Bounds on the magnetization curve of the spin-1/2 Heisenberg antiferromagnet on the Shastry–Sutherland lattice, J = (1, 1/3)

Spins 1/2 sit on the infinite Shastry–Sutherland lattice (a square lattice with orthogonal diagonal dimers, equivalent to the tiling 3².4.3.4). Its 2D cell has four sites (A1 to A4), and A2(−1,0) is A2 shifted by (−1,0) cells. Each cell's ten bonds form two symmetry classes:
class 1, J₁ = 1: A1–A2, A1–A2(−1,0), A1–A3, A1–A3(0,1), A2–A4, A2–A4(0,1), A3–A4, A3–A4(−1,0) (making a connected net)
class 2, J₂ = 1/3: A1–A4(−1,1), A2–A3 (making dimers)
H = Σ J Sᵢ·Sⱼ − h Σ Sᶻᵢ counts each bond once, with ħ = 1. Bound the ground-state energy per site e at every h ≥ 0, and the field h* at which all spins become polarized.

Decimal bounds and ranges are rounded outwards (lower ends down, upper ends up). Gaps and the trial energy's size come from the rounded bounds.

Let c₁, c₂ be the mean of ⟨S·S⟩ over each class, and m that of ⟨Sᶻ⟩. Then e = 2c₁ + (1/6)c₂ − hm. A piece with total spin T has Tᶻ ≤ T, so any rising line under its levels, plotted against T, is an operator inequality in Tᶻ. Averaged over the piece's symmetry copies, it holds for these means in any state. S₁, S₂, … are a piece's spins as listed, and a sum of spins shares its letter with its quantum number.

The bond A1–A2 has levels −3/4, 1/4 at T = 0, 1, so c₁ ≥ max[−3/4, 2m − 3/4].
The bond A1–A4(−1,1) likewise gives c₂ ≥ max[−3/4, 2m − 3/4].
(a) On the triangle {A1, A2, A3}, T = S₁+S₂+S₃ gives S₁·S₂ + S₁·S₃ + S₂·S₃ = (1/2)T(T+1) − 9/8. Its lowest level for each T is −3/4, 3/4 at T = 1/2, 3/2, and Tᶻ averages to 3m. So
  2c₁ + c₂ ≥ max[−3/4, (9/2)m − 3/2].
(b) On the four-arm star {A1, A2, A3, A2(−1,0), A3(0,1)}, K = S₂+S₃+S₄+S₅ and T = S₁+K give S₁·K = (1/2)T(T+1) − (1/2)K(K+1) − 3/8. Its lowest level for each T is −1, −3/2, 1 at T = 1/2, 3/2, 5/2, and Tᶻ averages to 5m. So
  4c₁ ≥ max[−3/2, (25/2)m − 21/4].
(c) On the square {A1, A4, A2, A3} (opposite corners first), K = S₁+S₂, L = S₃+S₄ and T = K+L give K·L = (1/2)T(T+1) − (1/2)L(L+1) − (1/2)K(K+1). Its lowest level for each T is −2, −1, 1 at T = 0, 1, 2, and Tᶻ averages to 4m. So
  4c₁ ≥ max[−2, 4m − 2, 8m − 3].

Minimizing e under these, with c₁ ≤ 1/4, c₂ ≤ 1/4 and |m| ≤ 1/2, gives a broken line:
h | optimal c₁, c₂ | optimal m | e ≥
0 to 5/3 | −3/8, 0 | 1/8 | −3/4 − (1/8)h
5/3 to 29/12 | −1/3, −1/12 | 1/6 | −49/72 − (1/6)h
29/12 to 49/12 | −1/4, 1/8 | 1/4 | −23/48 − (1/4)h
above 49/12 | 1/4, 1/4 | 1/2 | 13/24 − (1/2)h
As e is concave in h, and its slope is at least −1/2, only the corners need proof, each by a positive combination of the inequalities:
  h = 0: e = (1/6)(2c₁ + c₂) + (5/3)c₁ ≥ −1/8 − 5/8 = −3/4
  h = 5/3: e = (1/6)(2c₁ + c₂) + (5/3)(c₁ − m) ≥ −1/8 − 5/6 = −23/24
  h = 29/12: e = (1/12)(4c₁ + 2c₂ − 9m) + (5/3)(c₁ − m) ≥ −1/4 − 5/6 = −13/12
  h = 49/12: e = (5/3)(c₁ − 2m) + (1/12)(4c₁ + 2c₂ − 9m) ≥ −5/4 − 1/4 = −3/2

Trial states give upper bounds. In the cone state the spins have azimuth 0° at A1, 180° at A2, 180° at A3, 0° at A4 in every cell, and one polar angle θ. So e ≤ −(11/24) sin²θ + (13/24) cos²θ − (1/2)h cos θ, which is least at cos θ = (1/4)h, up to 1.
State 1 has A1 and A4 down and the rest up: c₁ = −1/4, c₂ = 1/4 and m = 0, so e ≤ −11/24.
State 2 has all spins up: c₁ = 1/4, c₂ = 1/4 and m = 1/2, so e ≤ 13/24 − (1/2)h.

The pieces are added one at a time below. Gaps are relative to 0.458, the size of the trial energy at h = 0. The last column is what the inequalities allow once e is at most the trial energy, before that is rounded.
h | e ≥ from bonds | with (a) | with (b) | with (c) | e ≤ | gap | m over its saturated value
0 | −1.625 | −0.959 | −0.750 | −0.750 | −0.458 (state 1) | 64% | ≤ 0.52
1 | −1.625 | −1.084 | −0.922 | −0.875 | −0.520 (cone) | 78% | ≤ 0.64
2 | −1.625 | −1.209 | −1.110 | −1.014 | −0.708 (cone) | 67% | ≤ 0.76
3 | −1.625 | −1.334 | −1.297 | −1.230 | −1.020 (cone) | 46% | 0.18 to 0.89
4 | −1.625 | −1.487 | −1.485 | −1.480 | −1.458 (state 2) | 4.8% | 0.47 to 1.00

Above h = 49/12 the lower bound equals the polarized state's energy, so h* ≤ 49/12. The cone is lower than that state up to h = 4. So 4.000 ≤ h* ≤ 4.084.